The best order of 5 unequal parallel dipoles on a ring

5 classical particles move on a circle of radius 1: 2 of kind A (moment q = 1), 2 of kind B (moment q = 2) and 1 of kind C (moment q = 3). A pair at chord distance r adds qq′/r³. Find the order in the ground state, and enclose its energy E₀.

Bounds, including the cost of other orders, are rounded outwards (lower ones down, upper ones up), and the closest rival's energy down and its slack up. Percentages come from the printed bounds.

Clusters first. Each pair is best off diametrically opposite, which gives AA 1 × 0.125, AB 4 × 0.25, AC 2 × 0.375, BB 1 × 0.5, BC 2 × 0.75. So E₀ ≥ 3.875. The sum of a triple's three such pair energies has the minimum (certified as below) AAB 0.943 (×2), AAC 1.286 (×1), ABB 1.503 (×2), ABC 2.027 (×4), BBC 3.057 (×1). Each pair lies in 3 triples, and dividing the total by 3 gives E₀ ≥ 5.78. The 5 clusters of 4, divided by 3, give 8.11.

In a fixed cyclic order a pair's angle θ stays between 0 and 2π, and with r = 2 sin(θ/2) its energy has a second derivative of at least (3/32)qq′. Under shifts δ with Σqδ = 0, the pairs' Taylor terms ½ × (3/32)qq′(δ − δ′)² add up to (27/64)Σqδ², as Σq = 9. So trial angles with net torques G (per radian) bound their whole order by E ≥ E_trial − Σ (16/27)G²/q. Take ABBAC at 0, 67, 145, 212, 286 degrees. For each later particle, a row gives the distance, the pair energy and the torque on that particle, each calculated from the angles.
A₁ | 1.104, 1.486865, 3.3696 | 1.907, 0.288192, 0.1363 | 1.923, 0.140729, −0.0605 | 1.204, 1.720451, −3.4247
B₂ | 1.259, 2.006109, 3.716 | 1.907, 0.288192, 0.1363 | 1.885, 0.895409, −0.4756
B₃ | 1.104, 1.486865, 3.3696 | 1.885, 0.895409, 0.4756
A₄ | 1.204, 1.720451, 3.4247
particle | G | slack
A₁ | −0.0207 | 0.000254
B₂ | −0.0071 | 1.49×10⁻⁵
B₃ | 0.0071 | 1.49×10⁻⁵
A₄ | 0.0207 | 0.000254
C₅ | 0 | 0
The rows' pair energies sum to 3.636237 + 3.18971 + 2.382274 + 1.720451. The minimum for ABBAC is therefore in [10.92813, 10.92868].

trial for ABBAC | lower | upper | gap/E₀
equal spacing | 6.3 | 11.1 | 44%
equilibrium rounded to 5° | 10.12 | 10.96 | 7.7%
equilibrium rounded to 1° | 10.92813 | 10.92868 | 0.0050%
equilibrium rounded to 0.1° | 10.92824 | 10.92866 | 0.0038%
Measured from the final upper bound, the cluster bounds leave 65%, 47% and 26%.

The closest rival, ABABC, taken at 0, 66.8, 133.3, 200, 286.1, has the torques −0.002, 0.0004, −0.003, −0.006, 0.01, so it can't go below its energy less its slack, 10.9806 − 0.0001 = 10.9805. Certifying all 4 orders (up to rotation and reflection) at their equilibria, in interval arithmetic, took under 0.01 s.
rank | order | spacings, each to the nearest degree | E, at least
1 | ABBAC | 67, 78, 67, 74, 74 | 10.92864
2 | ABABC | 67, 66, 67, 86, 74 | 10.9806
3 | AABBC | 56, 66, 78, 86, 73 | 11.047
4 | AABCB | 56, 66, 86, 86, 66 | 11.103
The first equilibrium's energy is at most 10.92865. So 10.92864 ≤ E₀ ≤ 10.92865, and the ground state is ABBAC. Any inequivalent order costs at least 0.051 more, about 0.47% of E₀.